Building a superpotential for a Cornell potential with a softened coupling for bottomonium, one function at a time

In the continuum in three dimensions, H = −0.2∇² + V(r), in GeV and GeV⁻¹, for two quarks of mass 5, with V(r) = −0.6(1 − e^(−4r))/r + 0.16r. Bound the lowest level E with ℓ = 0 and with ℓ = 1 by factorizing H. Errors are relative to the kinetic energy.

Bounds are rounded outwards (lower ones down, upper ones up). Errors come from the printed numbers, unless stated otherwise.

For ℓ = 0 and any φ(r), let A = d/dr − 1/r + φ. On reduced radial functions H = 0.2A†A + L, where L = V + 0.2(φ′ + 2φ/r − φ²), so E ≥ inf L (Barta), as A†A ≥ 0. If the solution of Au = 0 has a finite norm and energy, it gives the upper bound ⟨L⟩. Maximizing inf L is a convex problem. Of 32 candidate terms, each step adds the one that does best and can be rounded and proved in interval arithmetic, with near ties going to the shorter formula. A few of the others, picked by rank, are compared with it, using unrounded and uncertified optima. The tables give each step's bounds, L at a few radii, and the time to round and prove the lower bound. Errors are measured from the middle of the node count's interval.

1. Alone, √(2 + r) leaves an error of 23%. Using r/√(0.25 + r²) instead would make it 1.3 times as large, and using a constant instead would make it 1.6 times as large. With φ = 0.85√(2 + r), L = −0.6/r − 0.289 + 0.0155r + 0.34√(2 + r)/r + 0.085/√(2 + r) + 0.6e^(−4r)/r ≥ −0.235, tightest at r ≈ 0.76. Here u = r exp(−17(2 + r)^(3/2)/30).
2. Adding e^(−2r) removes 88% of the error. That gain would be 85% as large with r e^(−0.5r), 18% with √r and under 1% with 1/r. With φ = 0.853√(2 + r) − 0.86e^(−2r), L = −0.6/r − 0.2910436 + 0.0144782r + 0.3412√(2 + r)/r + 0.0853/√(2 + r) + 0.293432√(2 + r)e^(−2r) − 0.344e^(−2r)/r + 0.344e^(−2r) + 0.6e^(−4r)/r − 0.14792e^(−4r) ≥ −0.1652, tightest at r ≈ 0.46 and 1.7. Here u = r exp(−853(2 + r)^(3/2)/1500 − 0.43e^(−2r)).
3. Adding e^(−5r) removes 83% of the error. That gain would be 70% as large with r/(0.25 + r²), 20% with √(0.5 + r) and under 1% with 1/r. With φ = 0.837√(2 + r) − 0.814e^(−2r) − 0.369e^(−5r), φ′ = 0.4185/√(2 + r) + 1.628e^(−2r) + 1.845e^(−5r) and L ≥ −0.1573, tightest at r ≈ 0.44 and 1.2.
4. Adding r e^(−0.25r²) removes 69% of the error. That gain would be 75% as large with r/√(0.04 + r²). With φ = 0.8643√(2 + r) − 0.876e^(−2r) − 0.346e^(−5r) − 0.0474r e^(−0.25r²), φ′ = 0.43215/√(2 + r) + 1.752e^(−2r) + 1.73e^(−5r) + 0.0237(r² − 2)e^(−0.25r²) and L ≥ −0.15618, tightest at r ≈ 0.38 and 1.2.
5. Adding r e^(−4r²) removes 44% of the error. That gain would be 74% as large with r/√(0.04 + r²). With φ = 0.8639√(2 + r) − 0.888e^(−2r) − 0.332e^(−5r) − 0.0446r e^(−0.25r²) + 0.014r e^(−4r²), φ′ = 0.43195/√(2 + r) + 1.776e^(−2r) + 1.66e^(−5r) + 0.0223(r² − 2)e^(−0.25r²) + 0.014(1 − 8r²)e^(−4r²) and L ≥ −0.15596, tightest at r ≈ 0.49, 1.3 and 3.4.

A validated node count gives −0.155682703 < E < −0.155682702, with a kinetic energy near 0.351.
step | lower | error | upper | error | L(0.2) | L(0.53) | L(0.97) | L(1.6) | L(3) | time
1 | −0.235 | 23% | −0.140 | 4.5% | 0.641 | −0.203 | −0.226 | −0.191 | −0.151 | 20 ms
2 | −0.1652 | 2.7% | −0.15540 | 0.081% | −0.0493 | −0.1637 | −0.1590 | −0.1650 | −0.1530 | 30 ms
3 | −0.1573 | 0.46% | −0.155664 | 0.0053% | −0.1522 | −0.1570 | −0.1568 | −0.1556 | −0.1315 | 50 ms
4 | −0.15618 | 0.14% | −0.15568237 | 0.000095% | −0.15488 | −0.15590 | −0.15602 | −0.15527 | −0.15539 | 0.1 s
5 | −0.15596 | 0.079% | −0.15568259 | 0.000032% | −0.15565 | −0.15594 | −0.15567 | −0.15561 | −0.15558 | 0.2 s

Refitting without one term multiplies the final unrounded error by 140 (√(2 + r)), 60 (e^(−2r)), 26 (e^(−5r)), 4.3 (r e^(−0.25r²)) and 1.8 (r e^(−4r²)). At step 2 the dual optimum (uncertified), the lowest-energy distribution that these terms can't rule out, puts probabilities 0.483 and 0.517 at r ≈ 0.461 and 1.72. Its ⟨r⟩ ≈ 1.11 and ⟨V⟩ ≈ −0.531 compare with the true 1.05 and −0.507.

For ℓ = 1, L = V + 0.2(φ′ + 4φ/r − φ²).

1. Alone, √(0.5 + r) leaves an error of 0.92%. Using r/√(0.25 + r²) instead would make it 16 times as large, and using a constant instead would make it 20 times as large. With φ = 0.8394√(0.5 + r), L = −0.6/r − 0.070459236 + 0.019081528r + 0.67152√(0.5 + r)/r + 0.08394/√(0.5 + r) + 0.6e^(−4r)/r ≥ 0.2503, tightest at r ≈ 1.1 and 3.1. Here u = r² exp(−0.5596(0.5 + r)^(3/2)).
2. Adding r e^(−4r²) removes 33% of the error. That gain would be 51% as large with r/√(1 + r²). With φ = 0.8377√(0.5 + r) − 0.4r e^(−4r²), L = −0.6/r − 0.070174129 + 0.019651742r + 0.67016√(0.5 + r)/r + 0.08377/√(0.5 + r) + 0.6e^(−4r)/r + 0.134032r√(0.5 + r)e^(−4r²) − 0.4e^(−4r²) + 0.64r²e^(−4r²) − 0.032r²e^(−8r²) ≥ 0.2513, tightest at r ≈ 1.4 and 2.9. Here u = r² exp(−8377(0.5 + r)^(3/2)/15000 − 0.05e^(−4r²)).
3. Adding e^(−2r) removes 45% of the error. That gain would be 72% as large with r e^(−r²). With φ = 0.8366√(0.5 + r) − 0.2r e^(−4r²) − 0.109e^(−2r), φ′ = 0.4183/√(0.5 + r) + 0.2(8r² − 1)e^(−4r²) + 0.218e^(−2r) and L ≥ 0.2522, tightest at r ≈ 1.2 and 2.9.

A validated node count gives 0.25330558 < E < 0.25330559, with a kinetic energy near 0.327.
step | lower | error | upper | error | L(0.5) | L(1.1) | L(1.8) | L(2.6) | L(4) | time
1 | 0.2503 | 0.92% | 0.25342 | 0.035% | 0.3285 | 0.2503 | 0.2519 | 0.2508 | 0.2516 | 20 ms
2 | 0.2513 | 0.61% | 0.253335 | 0.0090% | 0.2614 | 0.2540 | 0.2520 | 0.2516 | 0.2533 | 60 ms
3 | 0.2522 | 0.34% | 0.2533153 | 0.0030% | 0.2569 | 0.2524 | 0.2534 | 0.2525 | 0.2545 | 90 ms

At step 3 the dual optimum (uncertified), the lowest-energy distribution that these terms can't rule out, puts probabilities 0.0423, 0.5079 and 0.4498 at r ≈ 0.5806, 1.196 and 2.840. Its ⟨r⟩ ≈ 1.91 and ⟨V⟩ ≈ −0.0816 compare with the true 1.87 and −0.0740.

These factorizations alone put the excitation energy between 0.4078 and 0.4093.